Closed-walk bounds for the Γ-matrix Kitaev model on a bond-depleted simple cubic lattice, K = (1, 1, 1, 1)

Spins 3/2, each with five anticommuting Hermitian matrices Γ that square to 1, sit on an infinite simple cubic lattice with 1/3 of its bonds removed. Its 3D cell has four sites (A1, A2, B1, B2), and B1(−1,0,0) is B1 shifted by (−1,0,0) cells. Each cell's eight bonds form four symmetry classes:
class 1, K₁ = 1: A1–B1, A2–B2 (making dimers)
class 2, K₂ = 1: A1–B1(−1,0,0), A2–B2(−1,0,0) (making dimers)
class 3, K₃ = 1: A1–B1(0,0,1), A2–B2(0,0,−1) (making dimers)
class 4, K₄ = 1: A1–A2, A1–A2(0,1,0) (making chains)
A site uses a different Γ for each of its bonds in H = Σ K ΓᵢΓⱼ. Bound the ground-state energy per site, e, without assuming a flux sector.

Bounds are rounded outwards (lower ones down, upper ones up). Gaps come from the printed bounds.

Kitaev's mapping turns H into free Majorana fermions with conserved bond signs uᵢⱼ = −uⱼᵢ = ±1. For the best signs, e = −⟨|ε|⟩/2, averaged over the eigenvalues ε of Mᵢⱼ = iKuᵢⱼ. Row sums show |ε| ≤ 5. The moments μₙ = ⟨εⁿ⟩ count closed walks, and odd loops cancel against their reverses. Let w₁, w₂, w₃ be the mean product of iu around these loops, from −1 (π flux) to 1:
w₁: A1–A2–B2–A2(1,0,0)–A1(1,0,0)–B1, two hexagons a cell
w₂: A1–A2–B2–A2(0,0,1)–A1(0,0,1)–B1(0,0,1), two hexagons a cell
w₃: A1–B1–A1(1,0,0)–B1(1,0,1)–A1(1,0,1)–B1(0,0,1), two hexagons a cell
With ΣK² = 5 at A1 and 3 at B1,
  μ₂ = 4
  μ₄ = 30
  μ₆ = 268 + 6w₁ + 6w₂ + 6w₃
  μ₈ = 2606 + 160w₁ + 160w₂ + 144w₃ + 88v
where −1 ≤ v ≤ 1 averages the 22 further loops a cell that 8 steps can trace.

Cauchy–Schwarz gives e ≥ −√μ₂/2 ≥ −1.0000. An even polynomial that touches t = |ε| from above at 3/2 and 3 uses more:
  8019 + 6075t² − 432t⁴ + 16t⁶ − 13122t = (2t − 3)²(t − 3)²(99 + 36t + 4t²) ≥ 0.
Averaging gives 13122⟨|ε|⟩ ≤ 23647 + 96w₁ + 96w₂ + 96w₃, which is at most 23935, at w₁ = 1, w₂ = 1 and w₃ = 1. So e ≥ −23935/26244 > −0.9121.

For a trial sector, take u = 1 along each bond as listed, but −1 on A1–B1, A2–B2, A2(0,0,1)–B2(0,0,1), A1(0,0,1)–B1(−1,0,1) and A1(0,0,1)–A2(0,1,1), repeated by (1,0,0), (0,1,0) and (0,0,2). Then w₁ = 1, w₂ = 0 and w₃ = 1, and this sector has μ₄ = 30 and μ₆ = 280. Hölder's inequality gives e ≤ −√(μ₂³/μ₄)/2 ≤ −0.7302, and polynomials under |ε| of degree 8, 12 and 32 give −0.8137, −0.8411 and −0.8666. An uncertified band sum is −0.8709.

Any even polynomial above |ε| on [0, 5] bounds e from below once every loop is given its worst flux. A linear program picks one of each degree, and Sturm's theorem checks it. An entry keeps the bound of an earlier polynomial, of the same or a lower degree, where that is higher. The last two columns describe the uncertified optimum, and like the gap they use the loop relations.
degree | loop types | e ≥ | with loop relations | relative gap to −0.8666 | touches at t | w₁, w₂, w₃
2 | 0 | −1.0000 | −1.0000 | 15% | 2.0 | –
4 | 0 | −0.9618 | −0.9618 | 11% | 1.8, 5.0 | –
6 | 3 | −0.9093 | −0.9093 | 4.9% | 1.3, 3.2 | 1, 1, 1
8 | 10 | −0.9065 | −0.9014 | 4.0% | 1.2, 3.0, 5.0 | 1, 1, 1
10 | 36 | −0.9012 | −0.8865 | 2.3% | 0.9, 2.5, 3.5 | 0.54, 0.54, 1
12 | 196 | −0.9012 | −0.8844 | 2.1% | 0.9, 2.4, 3.4, 5.0 | 0.46, 0.46, 1
The 6650 loop relations at degree 12 are among the linear inequalities that follow when two loops' signs fix that of a third.

The best lower bound is the table's entry for degree 12 with loop relations, from a separate polynomial that isn't printed. So −0.8844 ≤ e ≤ −0.8666. The 0.0178 between the bounds is too wide for this energy argument to fix the sign of w₁, w₂ or w₃.